Zero-point energy of ¹²¹Sb⁷⁹Br from local energies

The ³Σ⁻ state of ¹²¹Sb⁷⁹Br, not rotating and with electron spin ignored, is modelled in cm⁻¹ on the whole line by

H = −0.692 d²/dx² + V, V = 23550y² + 500y³ + 1600y⁴, y = 1 − e⁻ˣ < 1.

Here x = 1.4(r − 2.514) for a bond length r in Å, and the reduced mass 47.75 u gives the kinetic coefficient K = 0.692. V was fitted to CCSD(T)/def2-TZVPP energies from 2.31 to 2.82 Å (rms error 0.8 cm⁻¹ about its unrounded minimum) and made to keep a single well outside that range; the rounded numbers define H.

Enclose the lowest eigenvalue E₀, and test the spectroscopic formulas for ¹²¹Sb⁷⁹Br against it. All claims are about this model, not about experiment.

Bounds, including any figure marked "at least", are rounded outwards (lower ones down, upper ones up). Slacks and percentages come from the printed numbers.

Expanding, V = 23550(x² − 0.9788x³ + 0.6194x⁴ + …). Perturbation theory then gives levels Y₀₀ + ωₑ(v + ½) − ωₑxₑ(v + ½)², with ωₑ = 2√(0.692·23550) = 255.3162745, ωₑxₑ = 0.6000244 and Dunham's constant Y₀₀ = 0.0157258.

A Morse curve D(y − η)² has levels (2v + 1)√(KD)(1 − η) − K(v + ½)². With D = 23510.9 and η = 0, V minus that curve is about 39.1y² + 500y³ + 1600y⁴, which is at least 0 (lowest at y = 0.000). So

E₀ ≥ √(0.692·23510.9) − 0.692/4 ≥ 127.37.

For A = d/dx + W(y), H = K A†A + U with U = V − KW² + K(1 − y)dW/dy, so E₀ ≥ min U. A linear W repeats the Morse comparison. A term wy² in W would cancel the 500y³ at w ≈ 1.96, and keeps U bounded below for |w| < √(1600/0.692) = 48.1. Take

W = −0.4894 + 184.51y + 1.95y²,
U ≈ 127.5152 − 0.008036y − 9.785y² + 2.044y³ + 1597y⁴.

U has minima 127.5003 at y = −0.056 and 127.5001 at y = 0.055, so E₀ ≥ 127.500. That removes 85% of the Morse bound's slack. It is still 0.024 under the best upper bound below, 127.5237789. In an uncertified grid solution the discarded K⟨A†A⟩ accounts for 1.1×10⁻⁵ cm⁻¹, and the rest is the mean of U above the bound.

From above, take φ = exp(−184.12x − 184.6e⁻ˣ). Integrating by parts, 369.2⟨yⁿ⁺¹⟩ = (0.96 − n)⟨yⁿ⟩ + n⟨yⁿ⁻¹⟩, so ⟨y⟩ = 0.002600, ⟨y²⟩ = 0.00270827733, ⟨y³⟩ = 6.4567×10⁻⁶ and ⟨y⁴⟩ = 2.19709×10⁻⁵. The kinetic energy is 0.692·184.12/2, and

E₀ ≤ ⟨H⟩ ≈ 63.7055200 + 63.7799312 + 0.0032284 + 0.0351535, at most 127.523834.

The local energy Hφ/φ ≈ 127.584 − 5.11y − 31.39y² + 500y³ + 1600y⁴ has variance σ² = 0.033891. Also V ≥ 23500y², which puts E₁ above 381. Temple's inequality, E₀ ≥ ⟨H⟩ − σ²/(E₁ − ⟨H⟩), then lowers ⟨H⟩ by 0.033891/(381 − 127.523834) ≈ 0.0001337, to E₀ ≥ 127.523699.

Now multiply φ by a polynomial F(y). Any positive ψ gives Barta's bound E₀ ≥ min Hψ/ψ, which is the factorization with W = −ψ′/ψ; a linear program chooses F for it. Temple's bound uses the F of lowest energy (Ritz's). Each slack is the distance below 127.5237789, relative to the anharmonic shift |E₀ − ωₑ/2| = 0.134.

degree ≤ | Barta | slack | Temple | slack | Ritz (upper) | time
0 | 125.31 | 1650% | 127.523699 | 0.060% | 127.523834 | 200 ms
2 | 127.41 | 85% | 127.523705 | 0.055% | 127.523817 | 400 ms
4 | 127.493 | 23% | 127.5237785 | 0.00030% | 127.5237789 | 500 ms
6 | 127.52297 | 0.60% | 127.5237788 | 7.5×10⁻⁵% | 127.5237789 | 800 ms
8 | 127.523767 | 0.0089% | 127.5237788 | 7.5×10⁻⁵% | 127.5237789 | 2.5 s

Barta's certificate for degree ≤ 6 is F = 1 + 0.009583y + 0.04409y² − 0.6124y³ − 2.042y⁴ − 1.447y⁵ + 3.08y⁶. Its local energy dips to 127.522984 at y = −0.100, 127.522986 at y = −0.007, 127.522974 at y = 0.081 and 2191 at y = 1.000, while φ has an rms width of 0.052 in y. Sturm's theorem shows that neither F nor (H − 127.52297)(Fφ)/φ has a root with y ≤ 1.

Barta's bound passes Temple's for φ alone at degree 8. For ¹²¹Sb⁷⁹Br the best enclosure is 127.5237788 ≤ E₀ ≤ 127.5237789 cm⁻¹. Hence ωₑ/2 = 127.658 is too high by at least 0.13, ωₑ/2 − ωₑxₑ/4 = 127.5081 is too low by at least 0.015 and ωₑ/2 − ωₑxₑ/4 + Y₀₀ = 127.5238570 is too high by at least 7.8×10⁻⁵.

Gaps and ratios use the printed bounds unless stated. Intermediate decimals and uncertified values are each rounded from full precision. The final lower bound is the table's at degree 6, and the worked certificates are lower rungs.